Bounds on the spin states of ions of spin 1/2 and 3/2 joined by a ligand at 120°

The cluster has six orbitals and eight electrons, with model parameters in eV:
- ion A: orbital d₁ at ε = −2; U = 4
- ligand L: orbitals x and y at ε = −6; U = 4, J = 1.2
- ion B: orbitals d₁, d₂ and d₃ at ε = −7.6; U = 4, J = 0.6
Each atom has Σ εᵢnᵢ + U Σ nᵢ↑nᵢ↓, plus Kanamori's (U − 5J/2)nᵢnⱼ − 2J Sᵢ·Sⱼ + J(c†ᵢ↑c†ᵢ↓cⱼ↓cⱼ↑ + h.c.) for each pair of its orbitals. The hopping −t Σσ (c†ᵢσ cⱼσ + h.c.) has t = 0.52 for A(d₁)–L(x); t = −0.52 for B(d₁)–L(x); t = 0.3 for A(d₁)–L(y) and B(d₁)–L(y).

E(S) is this finite model's lowest energy with total spin S, measured from −30.2 eV, the rounded minimum without hopping. Which spin is lowest, and how much of the Hilbert space does a proof need?

Bounds are rounded outwards (lower ones down, upper ones up, after a tiny safety margin that can shift even round values). Differences and percentages come from the printed numbers.

Write n(s) for an atom with n electrons and spin s. The atomic multiplets used below are
- A: 0(0) at 0; 1(1/2) at −2; 2(0) at 0
- L: 2(1) at −11.6; 2(0) at −9.2 and −6.8; 3(1/2) at −12; 4(0) at −12
- B: 2(1) at −13; 3(3/2) at −16.2; 3(1/2) at −14.4; 4(1) at −14.2; 4(0) at −13

Sort the states of spin S into classes by the multiplet on each atom. If a state's parts have lengths xₖ, then ⟨H⟩ ≥ Σ fₖxₖ² − 2Σ τₖₗxₖxₗ, where fₖ is class k's atomic energy and τₖₗ, for l < k, is the norm of the hopping between two classes. So this comparison matrix's lowest eigenvalue bounds E(S) from below. H also conserves the parity of the electron count in each of {A(d₁), L(x), L(y), B(d₁)}, B(d₂) and B(d₃), so each parity sector can have its own matrix, and E(S) is at least the least of their bounds. Numerically a lowest state lies in (even, odd, odd) for S = 1 and 2. There the matrix has 12 classes for S = 1 and four classes for S = 2.

class | A L B | f | τ to earlier rows, S = 1 | τ to earlier rows, S = 2 | x² at the bound, S = 1 | true weight
1 | 1(1/2) 4(0) 3(3/2) | 0 | – | – | 0.813 | 0.866
2 | 1(1/2) 4(0) 3(1/2) | 1.8 | – | no such state | 0.010 | <10⁻⁵
3 | 1(1/2) 3(1/2) 4(1) | 2 | 0.600 to 1, 0.600 to 2 | 0.600 to 1 | 0.095 | 0.066
4 | 2(0) 3(1/2) 3(3/2) | 2 | 0.600 to 1 | 0.600 to 1 | 0.069 | 0.065
5 | 1(1/2) 3(1/2) 4(0) | 3.2 | 0.600 to 2 | no such state | 0.0003 | <10⁻⁵
6 | 2(0) 3(1/2) 3(1/2) | 3.8 | 0.600 to 2 | no such state | 0.001 | 0.00002
7 | 0(0) 4(0) 4(1) | 4 | 0.849 to 3 | no such state | 0.004 | 0.0005
8 | 2(0) 2(1) 4(1) | 4.4 | 0.600 to 3, 0.347 to 4, 0.490 to 6 | 0.600 to 3, 0.600 to 4 | 0.004 | 0.001
9 | 2(0) 4(0) 2(1) | 5.2 | 0.693 to 4, 0.490 to 6 | no such state | 0.001 | 0.0003
10 | 2(0) 2(1) 4(0) | 5.6 | 0.600 to 5, 0.600 to 6 | no such state | 0.00003 | <10⁻⁵
11 | 2(0) 2(0) 4(1) | 6.8 | 0.600 to 3, 0.490 to 4, 0.347 to 6 | no such state | 0.002 | 0.001
12 | 2(0) 2(0) 4(1) | 9.2 | 0.600 to 3, 0.490 to 4, 0.347 to 6 | no such state | 0.001 | 0.0002

With their entries unrounded, the matrices' lowest eigenvalues are at least −0.3809 and −0.3309. Next, keep all states below a cut in f. Alone they give an upper bound. Keeping their coupling to the rest, whose own block is replaced by floors from its comparison matrix, gives a lower bound. For S = 1 the cuts keep 1, 20, 65 and 93 of 105 states. The last row is a verified diagonalization, and the others took 0.3 s in all.

method | E(1) | E(2)
classes by charge alone | ≥ −0.5340 | ≥ −0.3344
classes by multiplet | ≥ −0.4067 | ≥ −0.3344
classes by multiplet and parity | ≥ −0.3809 | ≥ −0.3309
cut at 1 eV | [−0.381, 0.001] | [−0.331, 0.001]
cut at 3 eV | [−0.3568, −0.3117] | [−0.3262, −0.3117]
cut at 6 eV | [−0.3301, −0.3196] | [−0.3262, −0.3261]
cut at 10 eV | [−0.3301, −0.3300] | [−0.3262, −0.3261]
all states | [−0.33005, −0.33004] | [−0.32617, −0.32616]

For S = 1 the multiplet bound in the sector shown misses the last row's upper end by 0.05086 eV, or 15% of |E(1)|, which measures the gain from hopping. Making the true state's couplings between classes all negative changes nothing, so the slack comes from its parts not attaining the norms and floors. The ground state is a triplet, as the same diagonalization puts the spins not shown at or above 1.089 eV, and the quintet is 3.87 to 3.89 meV higher. Given its upper bound, the rows down to the cut at 3 eV already exclude the other spin shown.

With every hopping scaled, the bound by multiplet and parity and a numerical eigenvector give these brackets.

factor | E(1) | E(2) | width/|E(1)|
0.25 | [−0.02262, −0.02238] | [−0.02239, −0.02236] | 1.1%
0.5 | [−0.0916, −0.0878] | [−0.08800, −0.08758] | 4.3%
1.5 | [−0.888, −0.684] | [−0.686, −0.669] | 30%
2 | [−1.578, −1.118] | [−1.114, −1.080] | 41%